Local energies for atoms coupled to cavities on two triangles that share a side

The bonds ⟨ij⟩ are 1–2, 1–3, 2–3, 2–4, 3–4. N bosonic excitations hop by −Σ t(bᵢ†bⱼ + bⱼ†bᵢ). On sites 1 and 4 a two-level atom holds at most one, at energy δ, and elsewhere a cavity holds any number, at energy 0. Enclose the lowest eigenvalue E₀ for
  (a) N = 4; t = 1; δ = −8
  (b) N = 4; t = 1; δ = −2

Bounds are rounded outwards (lower ones down, upper ones up). Percentages come from the rounded numbers as printed.

(a) Use the symmetric wavefunction ψ of the N positions, labelled by the sites' occupations. A hop from a site with n bosons then carries a factor n. No off-diagonal element is positive, so by Perron–Frobenius some ground state is nonnegative and has every symmetry. Up to the site permutations (1 4) and (2 3), the amplitudes (with their weights) are ψ₁ on 1300 (16), ψ₂ on 1210 (48), ψ₃ on 1201 (24), ψ₄ on 1111 (24), ψ₅ on 0400 (2), ψ₆ on 0310 (8), ψ₇ on 0220 (6). The weight w counts the configurations that share an amplitude, times N!/Π nᵢ!. H is symmetric for the squared norm Σ wψ², and ⟨H⟩ = Σ wψ(Hψ)/Σ wψ². On the amplitudes, H acts as
  (Hψ)₁ = −8ψ₁ − 3ψ₂ − 3ψ₃ − ψ₅ − ψ₆
  (Hψ)₂ = −ψ₁ − 10ψ₂ − ψ₃ − 2ψ₄ − ψ₆ − ψ₇
  (Hψ)₃ = −2ψ₁ − 2ψ₂ − 16ψ₃ − 2ψ₄
  (Hψ)₄ = −4ψ₂ − 2ψ₃ − 16ψ₄
  (Hψ)₅ = −8ψ₁ − 4ψ₆
  (Hψ)₆ = −2ψ₁ − 6ψ₂ − ψ₅ − 3ψ₇
  (Hψ)₇ = −8ψ₂ − 4ψ₆
The row sums are −16, −16, −22, −22, −12, −12, −12, so E₀ ≥ −22 (Gershgorin).

For any positive ψ, the lowest level is a weighted average of the entry-by-entry ratios Hψ/ψ, as the overlap of ψ with that nonnegative ground state shows. So the least ratio is a lower bound (Barta), while ⟨H⟩ is an upper bound. ψ = (1, 1, 2, 2, 1, 1, 1) gives Hψ = (−19, −19, −40, −40, −12, −12, −12), with ratios −19, −19, −20, −20, −12, −12, −12. The least gives E₀ ≥ −20, and ⟨H⟩ = (−304 − 912 − 1920 − 1920 − 24 − 96 − 72)/(16 + 48 + 96 + 96 + 2 + 8 + 6) = −328/17 ≤ −19.2941.

ψ = (7, 7, 17, 17, 4, 4, 4) gives Hψ = (−136, −136, −334, −334, −72, −72, −72), with ratios of about −19.43, −19.43, −19.65, −19.65, −18, −18, −18. The least gives E₀ ≥ −334/17 ≥ −19.6471, and ⟨H⟩ = (−15232 − 45696 − 136272 − 136272 − 576 − 2304 − 1728)/(784 + 2352 + 6936 + 6936 + 32 + 128 + 96) ≤ −19.5829.

ψ = (29, 29, 73, 73, 15, 15, 15) gives Hψ = (−568, −568, −1430, −1430, −292, −292, −292), with ratios of about −19.59, −19.59, −19.59, −19.59, −19.47, −19.47, −19.47. The least gives E₀ ≥ −1430/73 ≥ −19.5891, and ⟨H⟩ = (−263552 − 790656 − 2505360 − 2505360 − 8760 − 35040 − 26280)/(13456 + 40368 + 127896 + 127896 + 450 + 1800 + 1350) ≤ −19.5871.

Hence −19.5891 ≤ E₀ ≤ −19.5871, a gap of 0.056% of the trial energy's depth below the best unsymmetrized configuration (at −16). Numerically (uncertified) E₀ ≈ −19.58716, so the lower bound has 97% of the slack.

(b) Now
  (Hψ)₁ = −2ψ₁ − 3ψ₂ − 3ψ₃ − ψ₅ − ψ₆
  (Hψ)₂ = −ψ₁ − 4ψ₂ − ψ₃ − 2ψ₄ − ψ₆ − ψ₇
  (Hψ)₃ = −2ψ₁ − 2ψ₂ − 4ψ₃ − 2ψ₄
  (Hψ)₄ = −4ψ₂ − 2ψ₃ − 4ψ₄
  (Hψ)₅ = −8ψ₁ − 4ψ₆
  (Hψ)₆ = −2ψ₁ − 6ψ₂ − ψ₅ − 3ψ₇
  (Hψ)₇ = −8ψ₂ − 4ψ₆
The row sums are −10, −10, −10, −10, −12, −12, −12, so E₀ ≥ −12.

ψ = (4, 4, 4, 4, 5, 5, 5) gives Hψ = (−42, −42, −40, −40, −52, −52, −52), with ratios −10.5, −10.5, −10, −10, −10.4, −10.4, −10.4. The least gives E₀ ≥ −21/2 = −10.5, and ⟨H⟩ = (−2688 − 8064 − 3840 − 3840 − 520 − 2080 − 1560)/(256 + 768 + 384 + 384 + 50 + 200 + 150) = −1412/137 ≤ −10.3065.

ψ = (15, 15, 14, 14, 19, 19, 19) gives Hψ = (−155, −155, −144, −144, −196, −196, −196), with ratios of about −10.33, −10.33, −10.29, −10.29, −10.32, −10.32, −10.32. The least gives E₀ ≥ −31/3 ≥ −10.3334, and ⟨H⟩ = (−37200 − 111600 − 48384 − 48384 − 7448 − 29792 − 22344)/(3600 + 10800 + 4704 + 4704 + 722 + 2888 + 2166) ≤ −10.3147.

ψ = (41, 41, 38, 38, 52, 52, 52) gives Hψ = (−423, −423, −392, −392, −536, −536, −536), with ratios of about −10.32, −10.32, −10.32, −10.32, −10.31, −10.31, −10.31. The least gives E₀ ≥ −423/41 ≥ −10.3171, and ⟨H⟩ = (−277488 − 832464 − 357504 − 357504 − 55744 − 222976 − 167232)/(26896 + 80688 + 34656 + 34656 + 5408 + 21632 + 16224) ≤ −10.3148.

Hence −10.3171 ≤ E₀ ≤ −10.3148, a gap of 0.036% of the trial energy's depth below the best unsymmetrized configuration (at −4). Numerically E₀ ≈ −10.31483, so the lower bound has 99% of the slack.